Raising a lower bound with T1 and T2 operators, a few at a time: one C=C bond of ethenethiol with its C1–C2 bond stretched to 1.75 Å

Ethenethiol (C₂H₄S, SMILES C=CS, with its heavy atoms numbered from the left), with its C1–C2 bond stretched from 1.32 to 1.75 Å. We keep 4 electrons in 4 atom-centred combinations of RHF/6-31G* orbitals, and freeze the other 28. They are 1 = sp(C1→C2), 2 = sp(C2→C1), 3 = p(C1), 4 = p(C2).

Let a_p and b_p remove an up and a down electron from orbital p, and E_pq = a_p†a_q + b_p†b_q. Then H = Σ h_pq E_pq + ½ Σ (pq|rs) (E_pq E_rs − δ_qr E_ps) is defined by these rounded integrals, with h_pq = h_qp and (pq|rs) = (qp|rs) = (rs|pq). Any others are set to zero. That can drop small repulsion integrals, apart from their mean field, which we add to h. With that and the rounding, this H is only a model of the active space. Energies are in millihartree.
h11 = −1746, h22 = −1807, h33 = −1477, h44 = −1480, h12 = −317, h34 = −69
(11|11) = 743, (11|22) = 442, (11|33) = 553, (11|44) = 331, (22|22) = 762, (22|33) = 333, (22|44) = 570, (33|33) = 549, (33|44) = 274, (44|44) = 570
(12|12) = 12, (13|13) = 55, (14|14) = 3, (23|23) = 2, (24|24) = 66, (34|34) = 5
(11|12) = 3, (11|34) = −4, (22|12) = 6, (22|34) = −7, (33|12) = −6, (33|34) = −7, (44|12) = −4, (44|34) = −12
(12|34) = 5, (13|14) = 4, (13|23) = 3, (13|24) = 15, (14|23) = 2, (14|24) = 4, (23|24) = 4

E₀ is the lowest energy of this finite-basis H for 4 electrons with total spin 0. ⟨H⟩ is linear in the moments γ_pq = ⟨E_pq⟩ and Γ(pq|rs) = ⟨E_pq E_rs⟩ − δ_qr γ_ps, the spin-free one- and two-electron reduced density matrices (RDMs). As H is real, we can take the state to be real, with γ_pq = γ_qp and Γ(pq|rs) = Γ(rs|pq) = Γ(qp|sr). Minimizing ⟨H⟩ over all values of the moments that meet a chosen set of necessary conditions is a semidefinite program, and gives a lower bound (the variational 2-RDM method, or bootstrap).

Our operators are the excitations E_pq, the triplet excitations M_pq = √6 b_p†a_q, the singlet pairs S_pq = b_q a_p + b_p a_q, the triplet pairs T_pq = √6 a_q a_p, the hole pairs S† and T†, and c_p = √2 a_p and c†. The square roots only clear fractions. Averaging a state over all directions of its spin leaves γ and Γ unchanged, so we always do so, for trial states too. Then γ and Γ determine the averages of our operators' products, through ⟨a_p†a_q⟩ = γ_pq/2, ⟨a_p†b_r†b_s a_q⟩ = [2Γ(pq|rs) + Γ(ps|rq)]/6 and ⟨a_p†a_r†a_s a_q⟩ = [Γ(pq|rs) − Γ(ps|rq)]/6, and the same with a and b exchanged.

The N-representability conditions that we impose are:
- Sum rules, two for the number of electrons and one for the total spin: Σ γ_pp = 4, Σ_r Γ(pq|rr) = 3γ_pq and Σ_r Γ(pr|rq) = 0.
- The square O†O has ⟨O†O⟩ ≥ 0 for every real combination O of the operators in a chosen basis, so that their moment matrix ⟨A†B⟩ is positive semidefinite. It has a block for each type of operator, and the constant 1 counts as type E. Complete blocks give the P (S, T), Q (S†, T†) and G (E, M) conditions.

For a cubic operator O, the three-body terms cancel in the anticommutator {O†, O} = O†O + OO†, which we take as its square. So ⟨{O†, O}⟩ ≥ 0 is one more condition on the same moments (Erdahl). Cubic operators in the basis get blocks of their own, with entries ⟨{A†, B}⟩. The blocks Ec and Ma hold the products E_pq c_r (spin 1/2) and M_pq a_r (spin 3/2), and if complete they give the T2 condition. Sc and Ta hold S_pq c_r (spin 1/2) and T_pq a_r (spin 3/2), and give T1. Not all are independent, as S_pq c_r + S_qr c_p + S_rp c_q = 0. As in the T2′ condition, block Ec can also take linear operators L′ and L″, through ⟨(O + L′)†(O + L′) + (O + L″)(O + L″)†⟩ ≥ 0. We still write this as ⟨{O†, O}⟩, counting L′ and L″ among O's terms and marking them, as in c1′ and c1″.

This H is small enough to diagonalize, so we do that first. To make a trial state, we take the main kets of the exact lowest state, and optimize and round their amplitudes. This trial state, which we don't normalize, gives an upper bound. In its kets, pq creates the singlet pair a_p†b_q† + a_q†b_p†, and pp creates a_p†b_p†.
ψ = 100|12 34⟩ + 77|22 34⟩ + 70|11 34⟩ + 66|22 33⟩ + 53|12 33⟩ + 51|11 44⟩ + 47|12 44⟩ + 28|11 33⟩ + 27|22 44⟩ + 13|13 24⟩ − 6|11 22⟩ − 4|33 44⟩
Its energy is U ≈ −4678.415, and its correlation energy, counted from the determinant of its most occupied natural orbitals, is 85. The orbitals hold 0.95, 1.05, 1.04 and 0.96 electrons. By the gap we mean U minus the lower bound, and by a gain or loss a rise or fall of the lower bound. We also use E₀ to judge our progress and decide when to stop.

We start with every linear and quadratic operator in the basis. The bound is then −4681.71.

At each step we look for single operators or small groups that would rule out the current minimizer, and shortlist them, mainly by cheap estimates that use ψ. We try each candidate by solving again, and keep the one that raises the bound most per operator. Those that we show or work through are picked afterwards: the winner, and a sample that favours large gains and violations. Choices are made before rounding, and ties or very near ties are broken arbitrarily. Gains, losses and computed bounds follow from the rounded gaps, so a very small gain or loss shows as zero. Moments, matrix entries, weights and other diagnostics are each rounded from unrounded values, so they can disagree in the last digits, or show as zero when small. Numbers are computed in floating point unless they are called proved. Proved bounds are rounded outwards, and the windows between them come from the printed numbers, as do percentages. By the minimizer we mean the optimal moments, taken near their analytic centre if they aren't unique.

The dual solution is a certificate: it writes ⟨H⟩ as the bound plus nonnegative terms, such as weighted squares. A term's slack is its value in ψ, so the slacks add up to the gap and show where the bound, or ψ, falls short. In a tight certificate, an operator's square can therefore have a large weight only if the operator nearly annihilates ψ. A certificate's split into squares isn't unique, so squares that we quote in different places can come from different splits. In tables, O combines the new operators, and perhaps some already in the basis, so that its square has a negative average at the minimizer.

Step 1. The gap is 3.29. We try 22 candidates, and show 10.
Slack in each block or other part of the certificate, leaving out any that rounds to zero: E 2.62, M 0.16, S 0.08, S† 0.03, T 0.20, T† 0.20.
Terms with most slack, taking at most one from each block: the square of E33 + 0.9 E11 + 0.26 E21 − 1.97 + … with weight 277 has 1.2.
The off-diagonal moments that lower the minimizer's energy most, relative to ψ, are Γ(12|34) = 0.630 (0.661 in ψ; coefficient 10 in ⟨H⟩, counting every term with this moment) and Γ(12|12) = 0.359 (0.370 in ψ; coefficient 12 in ⟨H⟩).
add | O | ⟨{O†, O}⟩ | in ψ | gain
E14c4, E23c4, E24c3 | E24c3 + 0.7 E14c4 − 0.5 E23c4 | −0.015 | 0.0058 | 0.14
M11a2, M13a4 | M13a4 + 0.4 M11a2 | −0.0047 | 0.00016 | 0.25
M21a2, M23a4 | M23a4 + 0.4 M21a2 | −0.0047 | 0.00016 | 0.25
M21a2, M31a3, M32a4, M41a3, M42a3 | M42a3 + 0.5 M32a4 − 0.4 M21a2 + 0.4 M31a3 − 0.2 M41a3 | −0.042 | 0.0042 | 1.11
M21a2, M32a4, M42a3 | M21a2 − 0.6 M32a4 − 0.5 M42a3 | −0.021 | 0.0083 | 0.48
M31a3, M32a4, M41a3, M42a3 | M42a3 + 0.4 M31a3 + 0.4 M32a4 − 0.2 M41a3 | −0.029 | 0.0084 | 0.78
S11c4, S14c2, S22c4, S23c1, S24c1 | S11c4 − 0.9 S24c1 − 0.8 S22c4 + 0.7 S23c1 + 0.5 S14c2 | −0.047 | 0.0074 | 0.38
S22c1, S23c4, S33c1, S33c2, S44c1 | S44c1 + 0.6 S23c4 − 0.6 S33c1 + 0.5 S22c1 + 0.1 S33c2 | −0.060 | 0.010 | 1.01
S23c4, S33c1, S33c2, S44c1 | S44c1 + 0.7 S23c4 − 0.6 S33c1 + 0.1 S33c2 | −0.052 | 0.0085 | 0.83
S33c1, S33c2, S34c1 | S33c2 − 0.6 S34c1 − 0.2 S33c1 | −0.020 | 0.0092 | 0.41
We keep M21a2, M31a3, M32a4, M41a3 and M42a3. To see why M42a3 and M31a3 go together, note that M42a3|22 33⟩ = −M31a3|12 34⟩. These kets have amplitudes 66 and 100 in ψ, so they cancel in M42a3 + 0.66 M31a3. Its square averages to 0.023 in ψ, against 0.95 for M42a3 alone. The new certificate has M31a3 in the square of M42a3 + 0.87 M21a2 + 0.66 M31a3 − 0.15 M41a3 + …, with weight 20, and its cross terms with M31a3 supply 4.1 of the coefficient 8 of Γ(13|41) in ⟨H⟩.

Step 2. The gap is 2.182. We try 23 candidates, and show 9.
Slack by part: E 1.12, M 0.70, S 0.07, S† 0.09, T 0.08, T† 0.08, Ma 0.04.
Terms with most slack: the square of E11 + 0.94 E33 + 0.63 E21 − 1.36 + … with weight 165 has 0.7; the square of M14 + 0.94 M41 − 0.93 M23 + 0.9 M24 + … with weight 10 has 0.7.
(a) The minimizer has γ44 = 0.955 (0.960 in ψ) and Γ(34|43) = 0.750 (0.741 in ψ; coefficient 5 in ⟨H⟩). For A = M42a3, B = M31a3, C = M32a4 and D = M32a3,
⟨{A†, A}⟩ = 3γ44 + Γ(22|33) − 2Γ(22|44) − Γ(23|32) − Γ(24|42) − 2Γ(33|44) − Γ(34|43) = 0.9449
⟨{A†, B}⟩ = −2Γ(12|43) − Γ(13|42) = −1.5086, ⟨{B†, B}⟩ = 3γ33 − Γ(11|33) − 2Γ(13|31) − 3Γ(33|33) = 2.457
⟨{A†, C}⟩ = −3Γ(34|34) = −0.632, ⟨{B†, C}⟩ = Γ(12|34) − Γ(14|32) = 0.993, ⟨{C†, C}⟩ = 3γ33 − 2Γ(22|33) + Γ(22|44) − Γ(23|32) − Γ(24|42) − 2Γ(33|44) − Γ(34|43) = 0.491
⟨{A†, D}⟩ = 3γ34 − 2Γ(22|34) − Γ(23|42) − 3Γ(33|34) = −0.201, ⟨{B†, D}⟩ = −Γ(12|33) − 2Γ(13|32) = 0.008, ⟨{C†, D}⟩ = Γ(22|34) − Γ(23|42) − 3Γ(33|34) = −0.05, ⟨{D†, D}⟩ = 3γ33 − Γ(22|33) − 2Γ(23|32) − 3Γ(33|33) = 2.08
So O = A + 0.5B + 0.3C + 0.1D has ⟨{O†, O}⟩ = −0.0082, against 0.0020 in ψ.
Adding M32a3 gains 0.065.
(b) The minimizer has Γ(44|44) = 0.194 (0.205 in ψ) and γ33 = 1.045 (1.040 in ψ). For A = S44c3 and B = S14c2,
⟨{A†, A}⟩ = 8 − 4γ33 − 8γ44 + 4Γ(33|44) + 4Γ(44|44) = −0.002
⟨{A†, B}⟩ = 2Γ(14|23) = 0.076, ⟨{B†, B}⟩ = 4 − 2γ11 − 2γ22 − 2γ44 + Γ(11|22) + 2Γ(11|44) + 2Γ(14|41) + Γ(22|44) = 0.80
So O = A − 0.1B has ⟨{O†, O}⟩ = −0.0092, against 0.0016 in ψ.
Adding S14c2 and S44c3 gains 0.304, and separately they gain 0.000 and 0.014.
(c) The minimizer has Γ(22|22) = 0.445 (0.449 in ψ). For A = S22c1 and B = S23c4,
⟨{A†, A}⟩ = 8 − 4γ11 − 8γ22 + 4Γ(11|22) + 4Γ(22|22) = −0.0012
⟨{A†, B}⟩ = 2Γ(14|23) = 0.076, ⟨{B†, B}⟩ = 4 − 2γ22 − 2γ33 − 2γ44 + 2Γ(22|33) + Γ(22|44) + 2Γ(23|32) + Γ(33|44) = 0.96
So O = A − 0.1B has ⟨{O†, O}⟩ = −0.0068, against 0.0032 in ψ.
Adding S22c1 and S23c4 gains 0.414, and separately they gain 0.018 and 0.000.
Gains from other candidates: M13a4 → 0.029; M23a4 → 0.840; S12c4 and S44c3 → 0.288; S22c1 and S24c3 → 0.315; S22c1 and S34c2 → 0.393; S24c1 and S44c3 → 0.261.
We keep M23a4, which takes two electrons from p(C1) and p(C2) and puts one into sp(C2→C1).

Step 3. The gap is 1.342. We try 20 candidates, and show 9.
The minimizer has γ44 = 0.950 (0.960 in ψ) and Γ(12|43) = 0.978 (0.965 in ψ; coefficient 10 in ⟨H⟩). For A = M42a3, B = M31a3, C = M32a4 and D = M32a3,
⟨{A†, A}⟩ = 3γ44 + Γ(22|33) − 2Γ(22|44) − Γ(23|32) − Γ(24|42) − 2Γ(33|44) − Γ(34|43) = 0.9737
⟨{A†, B}⟩ = −2Γ(12|43) − Γ(13|42) = −1.5235, ⟨{B†, B}⟩ = 3γ33 − Γ(11|33) − 2Γ(13|31) − 3Γ(33|33) = 2.431
⟨{A†, C}⟩ = −3Γ(34|34) = −0.642, ⟨{B†, C}⟩ = Γ(12|34) − Γ(14|32) = 0.989, ⟨{C†, C}⟩ = 3γ33 − 2Γ(22|33) + Γ(22|44) − Γ(23|32) − Γ(24|42) − 2Γ(33|44) − Γ(34|43) = 0.497
⟨{A†, D}⟩ = 3γ34 − 2Γ(22|34) − Γ(23|42) − 3Γ(33|34) = −0.209, ⟨{B†, D}⟩ = −Γ(12|33) − 2Γ(13|32) = 0.005, ⟨{C†, D}⟩ = Γ(22|34) − Γ(23|42) − 3Γ(33|34) = −0.06, ⟨{D†, D}⟩ = 3γ33 − Γ(22|33) − 2Γ(23|32) − 3Γ(33|33) = 2.07
So O = A + 0.5B + 0.3C + 0.1D has ⟨{O†, O}⟩ = −0.010, against 0.0020 in ψ.
Adding M32a3 gains 0.087.
Other candidates:
add | O | ⟨{O†, O}⟩ | in ψ | gain
M11a2, M13a4, M31a4 | M13a4 − 0.4 M31a4 − 0.4 M41a3 − 0.3 M11a2 | −0.017 | 0.0036 | 0.323
M13a4 | M42a3 + 0.9 M13a4 + 0.5 M31a3 + 0.3 M32a4 − 0.2 M41a3 | −0.0084 | 0.0040 | 0.059
M13a4, M31a4 | M13a4 − 0.4 M41a3 − 0.3 M31a4 | −0.014 | 0.0054 | 0.290
M13a4, M31a4, M42a4 | M13a4 − 0.5 M31a4 − 0.4 M41a3 − 0.1 M42a4 | −0.018 | 0.0054 | 0.299
M31a4 | M42a3 + 0.53 M31a3 + 0.3 M32a4 + 0.15 M31a4 | −0.0072 | 0.0036 | 0.088
M42a4 | M42a3 + 0.5 M31a3 + 0.3 M32a4 − 0.1 M42a4 | −0.0087 | 0.0035 | 0.103
S11c2, S33c2, S44c2 | S11c2 − 0.4 S44c2 + 0.3 S33c2 | −0.019 | 0.0072 | 0.127
S12c4, S44c3 | S44c3 + 0.04 S12c4 | −0.00049 | 0.0014 | 0.001
We keep M13a4 and M31a4.

Step 4. The gap is 1.052. We try 11 candidates, and show 6.
Slack by part: E 0.57, M 0.02, S 0.27, S† 0.14, Ma 0.05.
(a) The minimizer has Γ(14|32) = −0.347 (−0.359 in ψ; coefficient 4 in ⟨H⟩) and Γ(12|43) = 0.974 (0.965 in ψ; coefficient 10 in ⟨H⟩). For A = M11a2, B = M31a4, C = M41a3 and D = M31a3,
⟨{A†, A}⟩ = 3γ11 − 3Γ(11|11) − Γ(11|22) − 2Γ(12|21) = 0.02288
⟨{A†, B}⟩ = −Γ(12|43) − 2Γ(13|42) = −0.11245, ⟨{B†, B}⟩ = 3γ33 − 2Γ(11|33) + Γ(11|44) − Γ(13|31) − Γ(14|41) − 2Γ(33|44) − Γ(34|43) = 0.9682
⟨{A†, C}⟩ = −Γ(12|34) − 2Γ(14|32) = 0.04918, ⟨{B†, C}⟩ = −3Γ(34|34) = −0.6416, ⟨{C†, C}⟩ = 3γ44 + Γ(11|33) − 2Γ(11|44) − Γ(13|31) − Γ(14|41) − 2Γ(33|44) − Γ(34|43) = 0.4980
⟨{A†, D}⟩ = −Γ(12|33) − 2Γ(13|32) = 0.006, ⟨{B†, D}⟩ = Γ(11|34) − Γ(13|41) − 3Γ(33|34) = −0.172, ⟨{C†, D}⟩ = 3γ34 − 2Γ(11|34) − Γ(13|41) − 3Γ(33|34) = −0.038, ⟨{D†, D}⟩ = 3γ33 − Γ(11|33) − 2Γ(13|31) − 3Γ(33|33) = 2.43
So O = A + 0.4B + 0.4C + 0.03D has ⟨{O†, O}⟩ = −0.00095, against 0.00029 in ψ.
Adding M11a2 gains 0.033.
(b) The minimizer has Γ(14|32) = −0.347 (−0.359 in ψ; coefficient 4 in ⟨H⟩) and Γ(14|14) = −0.0059 (−0.0072 in ψ; coefficient 3 in ⟨H⟩). For A = S11c2, B = S13c4 and C = S44c2,
⟨{A†, A}⟩ = 8 − 8γ11 − 4γ22 + 4Γ(11|11) + 4Γ(11|22) = 0.0068
⟨{A†, B}⟩ = 2Γ(13|24) = 0.0407, ⟨{B†, B}⟩ = 4 − 2γ11 − 2γ33 − 2γ44 + 2Γ(11|33) + Γ(11|44) + 2Γ(13|31) + Γ(33|44) = 0.585
⟨{A†, C}⟩ = 4Γ(14|14) = −0.0236, ⟨{B†, C}⟩ = −2Γ(12|34) − 2Γ(14|32) = −0.5949, ⟨{C†, C}⟩ = 8 − 4γ22 − 8γ44 + 4Γ(22|44) + 4Γ(44|44) = 0.664
So O = A − 0.36B − 0.3C has ⟨{O†, O}⟩ = −0.0013, against 0.00083 in ψ.
Adding S11c2, S13c4 and S44c2 gains 0.014, though none of them helps alone.
Gains from other candidates: M11a2 and M32a3 → 0.040; M32a3 → 0.008; M42a4 → 0.009; S11c4, S13c2 and S23c1 → 0.003.
We keep M11a2, which takes two electrons from sp(C1→C2) and sp(C2→C1) and puts one into sp(C1→C2). The new certificate has M11a2 in the square of M23a4 − 0.76 M11a2 − 0.31 M41a3 − 0.03 M31a3 + …, with weight 58, and its cross terms with M11a2 supply −2.4 of the coefficient −12 of Γ(12|33) in ⟨H⟩.

Step 5. The gap is 1.019. We try 13 candidates, and show 4.
Terms with most slack: the square of E11 + 0.68 E33 + 0.53 E21 − 1.35 + … with weight 258 has 0.56; the square of S13† + S24† + 0.77 S23† + 0.74 S14† with weight 28 has 0.15; the square of S24 + S13 − 0.78 S14 − 0.74 S23 with weight 27 has 0.15.
Gains from some candidates: M32a3 → 0.007; M42a4 → 0.007; S11c2, S13c4 and S44c2 → 0.005; S11c2, S34c1 and S44c2 → 0.004.
A larger group can help where its members can't. So when progress is slow, we may also add many of a block's operators at once, and repeatedly drop those that the certificate needs least. Of the groups along the way that are small enough for one step (never over 14) and keep over 15% of the gain that the pruning starts with, we take the one that gains most per operator. Blocks that are hardly violated or lack fewer than four operators are left out. A dash means that the operators added gain too little to be worth pruning, or that pruning left no such group. In block Ec the pruning starts from only 64 of the missing operators.
block | lowest eigenvalue if complete | missing operators | gain from all | group left by pruning | its gain | per operator
Ec | −0.0072 | 72 | 0.774 | E11c3, E13c2, E21c3, E22c3, E23c1, E31c1, E31c2, E32c1, E33c3, E33c4, E42c2, E44c3, E44c4, c4′ | 0.157 | 0.011
Ma | −0.0025 | 15 | 0.075 | M11a4, M12a3, M12a4, M21a3, M21a4, M22a3, M33a4, M43a4 | 0.068 | 0.0085
Sc | −0.0032 | 24 | 0.075 | S11c4, S13c2, S22c3, S22c4, S23c1, S33c4 | 0.030 | 0.0050
We keep E11c3, E13c2, E21c3, E22c3, E23c1, E31c1, E31c2, E32c1, E33c3, E33c4, E42c2, E44c3, E44c4 and c4′.

Step 6. The gap is 0.862. We try 27 candidates, and show 8.
(a) The minimizer has Γ(13|13) = −0.0132 (−0.0159 in ψ; coefficient 55 in ⟨H⟩) and Γ(13|31) = −0.541 (−0.548 in ψ; coefficient 55 in ⟨H⟩). For A = M13a4, B = M31a4, C = M32a3 and D = M32a4,
⟨{A†, A}⟩ = 3γ11 − 2Γ(11|33) − 2Γ(11|44) − Γ(13|31) − Γ(14|41) + Γ(33|44) − Γ(34|43) = 0.0031
⟨{A†, B}⟩ = −3Γ(13|13) = 0.0396, ⟨{B†, B}⟩ = 3γ33 − 2Γ(11|33) + Γ(11|44) − Γ(13|31) − Γ(14|41) − 2Γ(33|44) − Γ(34|43) = 0.9641
⟨{A†, C}⟩ = 2Γ(13|24) + Γ(14|23) = 0.0641, ⟨{B†, C}⟩ = Γ(12|43) − Γ(13|42) = 1.4002, ⟨{C†, C}⟩ = 3γ33 − Γ(22|33) − 2Γ(23|32) − 3Γ(33|33) = 2.070
⟨{A†, D}⟩ = −3Γ(13|23) = −0.008, ⟨{B†, D}⟩ = −2Γ(12|33) + Γ(12|44) − Γ(13|32) − Γ(14|42) = −0.106, ⟨{C†, D}⟩ = Γ(22|34) − Γ(23|42) − 3Γ(33|34) = −0.030, ⟨{D†, D}⟩ = 3γ33 − 2Γ(22|33) + Γ(22|44) − Γ(23|32) − Γ(24|42) − 2Γ(33|44) − Γ(34|43) = 0.50
So O = A + 0.76B − 0.54C + 0.1D has ⟨{O†, O}⟩ = −0.0042, against 0.0020 in ψ.
Adding M32a3 gains 0.084.
(b) The minimizer has Γ(11|44) = 0.986 (0.982 in ψ) and Γ(13|31) = −0.541 (−0.548 in ψ; coefficient 55 in ⟨H⟩). For A = M13a4, B = M41a3 and C = M42a4,
⟨{A†, A}⟩ = 3γ11 − 2Γ(11|33) − 2Γ(11|44) − Γ(13|31) − Γ(14|41) + Γ(33|44) − Γ(34|43) = 0.00309
⟨{A†, B}⟩ = 3Γ(14|14) = −0.0173, ⟨{B†, B}⟩ = 3γ44 + Γ(11|33) − 2Γ(11|44) − Γ(13|31) − Γ(14|41) − 2Γ(33|44) − Γ(34|43) = 0.503
⟨{A†, C}⟩ = −Γ(13|24) − 2Γ(14|23) = −0.0722, ⟨{B†, C}⟩ = Γ(12|34) − Γ(14|32) = 0.994, ⟨{C†, C}⟩ = 3γ44 − Γ(22|44) − 2Γ(24|42) − 3Γ(44|44) = 2.44
So O = A − 0.13B + 0.08C has ⟨{O†, O}⟩ = −0.00052, against 0.00025 in ψ.
Adding M42a4 gains 0.084.
Gains from other candidates: E12c3 → 0.068; E12c4 → 0.014; E14c1 → 0.029; E24c2 → 0.013; E32c2 and E42c1 → 0.059; E34c3 → 0.069.
We keep M32a3, which takes two electrons from sp(C2→C1) and p(C1) and puts one into p(C1). Note that (M31a4)†|22 33⟩ = (M32a3)†|12 34⟩. These kets have amplitudes 66 and 100 in ψ, so they cancel in the adjoint of M31a4 − 0.66 M32a3. Its square averages to 0.014 in ψ, against 0.95 for M31a4 alone. The new certificate has M32a3 in the square of M13a4 − 0.37 M21a2 − 0.33 M32a3 + 0.32 M31a4 + 0.25 M32a4 + 0.11 M42a3 + …, with weight 30, and its cross terms with M32a3 supply 7.0 of the coefficient 8 of Γ(23|42) in ⟨H⟩.

Step 7. The gap is 0.778. We try 24 candidates, and show 1.
add | O | ⟨{O†, O}⟩ | in ψ | gain
E12c3 | (no short one found with round coefficients and a sizeable violation) | – | – | 0.041
We keep E12c3, which takes two electrons from sp(C2→C1) and p(C1) and puts one into sp(C1→C2).

Step 8. The gap is 0.737. We try 34 candidates, and show 4.
Slack by part: E 0.46, M 0.01, S 0.05, S† 0.15, Ec 0.06, Ma 0.01.
Terms with most slack: the square of E11 + 0.61 E21 + 0.59 E33 − 1.07 + … with weight 207 has 0.45; the square of S24† + 0.91 S13† + 0.74 S14† + 0.7 S23† with weight 18 has 0.09.
Gains from some candidates: E11c4 and E22c4 → 0.018; c3″ → 0.003; c4″ → 0.017; S14c2, S22c3 and S24c1 → 0.005.
We again try pruning whole blocks.
block | lowest eigenvalue if complete | missing operators | gain from all | group left by pruning | its gain | per operator
Ec | −0.0054 | 57 | 0.492 | E12c2, E14c4, E22c1, E31c3, E33c1, E41c4, E43c2, c1′, c2′, c1″, c2″ | 0.203 | 0.018
Ma | −0.0032 | 14 | 0.034 | – | – | –
Sc | −0.0037 | 24 | 0.034 | – | – | –
We keep E12c2, E14c4, E22c1, E31c3, E33c1, E41c4, E43c2, c1′, c2′, c1″ and c2″.

Step 9. The gap is 0.534. We try 44 candidates, and show 1.
Slack by part: E 0.30, S 0.04, S† 0.03, Ec 0.15, Ma 0.01.
Terms with most slack: the square of E11 + 0.66 E33 + 0.62 E21 − 1.01 + … with weight 115 has 0.29; the square of c2″ + 0.94 c2′ + 0.76 c1″ − 0.74 c1′ + … with weight 95 has 0.10.
add | O | ⟨{O†, O}⟩ | in ψ | gain
c4″ | (no short one found with round coefficients and a sizeable violation) | – | – | 0.033
We keep c4″. The new certificate has c4″ in the square of c4′ − 0.76 E33c4 + 0.52 c4″ + 0.35 E31c2 + …, with weight 73.

Step 10. The gap is 0.501. We try 48 candidates, and show 1.
add | O | ⟨{O†, O}⟩ | in ψ | gain
E12c4, E34c4 | (no short one found with round coefficients and a sizeable violation) | – | – | 0.064
We keep E12c4 and E34c4.

Step 11. The gap is 0.437. We try 47 candidates, and show 1.
add | O | ⟨{O†, O}⟩ | in ψ | gain
E22c2 | (no short one found with round coefficients and a sizeable violation) | – | – | 0.027
We keep E22c2, which takes two electrons from sp(C2→C1) and puts one into sp(C2→C1).

Step 12. The gap is 0.410. We try 40 candidates, and show 3.
add | O | ⟨{O†, O}⟩ | in ψ | gain
E13c1, E32c2, E42c1 | E31c1 − 0.64 E32c2 + 0.54 E42c1 + 0.4 E31c2 − 0.2 E32c1 − 0.001 E13c1 | −0.00055 | 0.0040 | 0.029
E23c4 | (no short one found with round coefficients and a sizeable violation) | – | – | 0.018
E32c2, E42c1 | E31c1 + 0.64 E31c2 − 0.64 E32c2 + 0.52 E42c1 − 0.3 E32c1 + 0.1 E42c2 | −0.0011 | 0.0050 | 0.010
We keep E23c4, which takes two electrons from p(C1) and p(C2) and puts one into sp(C2→C1).

Step 13. The gap is 0.392. We try 36 candidates.
Slack by part: E 0.254, S 0.003, S† 0.010, Ec 0.121, Ma 0.004.
Terms with most slack: the square of E11 + 0.56 E21 − 0.54 E12 − 1.08 + … with weight 138 has 0.25; the square of c2″ + 0.9 c2′ + 0.78 c1″ − 0.65 c1′ + … with weight 118 has 0.08.
As a check, we then solve for each operator not yet in block Ec, with these gains: E11c1 → 0.001; E11c2 → 0.012; E11c4 → 0.001; E12c1 → 0.001; E13c1 → 0.007; E13c3 → 0.006; E13c4 → 0.005; E14c1 → 0.006; E14c2 → 0.018; E14c3 → 0.006; E21c1 → 0.017; E21c2 → 0.001; E21c4 → 0.001; E22c4 → 0.001; E23c2 → 0.007; E23c3 → 0.003; E24c1 → 0.009; E24c2 → 0.003; E24c3 → 0.001; E24c4 → 0.007; E31c4 → 0.001; E32c2 → 0.004; E32c3 → 0.001; E32c4 → 0.001; E33c2 → 0.008; E34c1 → 0.001; E34c2 → 0.001; E34c3 → 0.009; E41c1 → 0.012; E41c2 → 0.000; E41c3 → 0.001; E42c1 → 0.000; E42c3 → 0.000; E42c4 → 0.001; E43c1 → 0.001; E43c3 → 0.000; E43c4 → 0.000; E44c1 → 0.001; E44c2 → 0.003; c3′ → 0.007; c3″ → 0.007.
The best of these is also the best of our candidates. We keep E14c2, which takes two electrons from sp(C2→C1) and p(C2) and puts one into sp(C1→C2).

Steps 14 to 19, showing only what we keep:
step | gap | add | O | ⟨{O†, O}⟩ | in ψ | gain
14 | 0.374 | E21c1 | (no short one found with round coefficients and a sizeable violation) | – | – | 0.019
15 | 0.355 | E41c1 | (no short one found with round coefficients and a sizeable violation) | – | – | 0.010
16 | 0.345 | E11c4 | (no short one found with round coefficients and a sizeable violation) | – | – | 0.010
17 | 0.335 | E32c4 | (no short one found with round coefficients and a sizeable violation) | – | – | 0.013
18 | 0.322 | E42c1 | (no short one found with round coefficients and a sizeable violation) | – | – | 0.014
19 | 0.308 | E14c3 | (no short one found with round coefficients and a sizeable violation) | – | – | 0.006

At steps 4, 15 and 19 we also tried adding many operators at once and pruning them, but got no better small group. With 48 operators added, the bound is −4678.717 and the gap is 0.302. We stop here to keep the program small.

Gains from completing one block: Ec → 0.057; Ma → 0.003; Sc → 0.003; Ta → 0.000.
Completing every cubic block would leave a gap of 0.245.

The sum-of-squares certificate for the conditions that we chose, rounded to rational numbers and verified in exact arithmetic, proves E₀ ≥ −4678.717. These are some of its main squares:
weight | operator | slack
110 | E11 + 0.58 E33 + 0.54 E21 − 1.23 + … | 0.189
140 | c2″ + 0.93 c1″ + 0.92 c2′ − 0.53 E33c1 + … | 0.066
86 | c4′ + 0.77 E42c2 − 0.74 E33c4 + 0.48 c4″ + … | 0.035
53 | M13a4 + 0.16 M11a2 + 0.14 M23a4 − 0.13 M31a4 + … | 0.0004
47 | M21a2 − 0.33 M32a4 + 0.25 M31a3 + 0.16 M11a2 + … | 0.001
14 | c4″ − 0.57 E44c4 + 0.4 E42c2 − 0.27 E41c1 + … | 0.003

With the trial state, we have proved −4678.717 ≤ E₀ ≤ −4678.415, a window of 0.302, or 0.36% of ψ's correlation energy. Our earlier diagonalization gave E₀ ≈ −4678.432, so the lower bound is off by 0.285 and the upper by 0.017.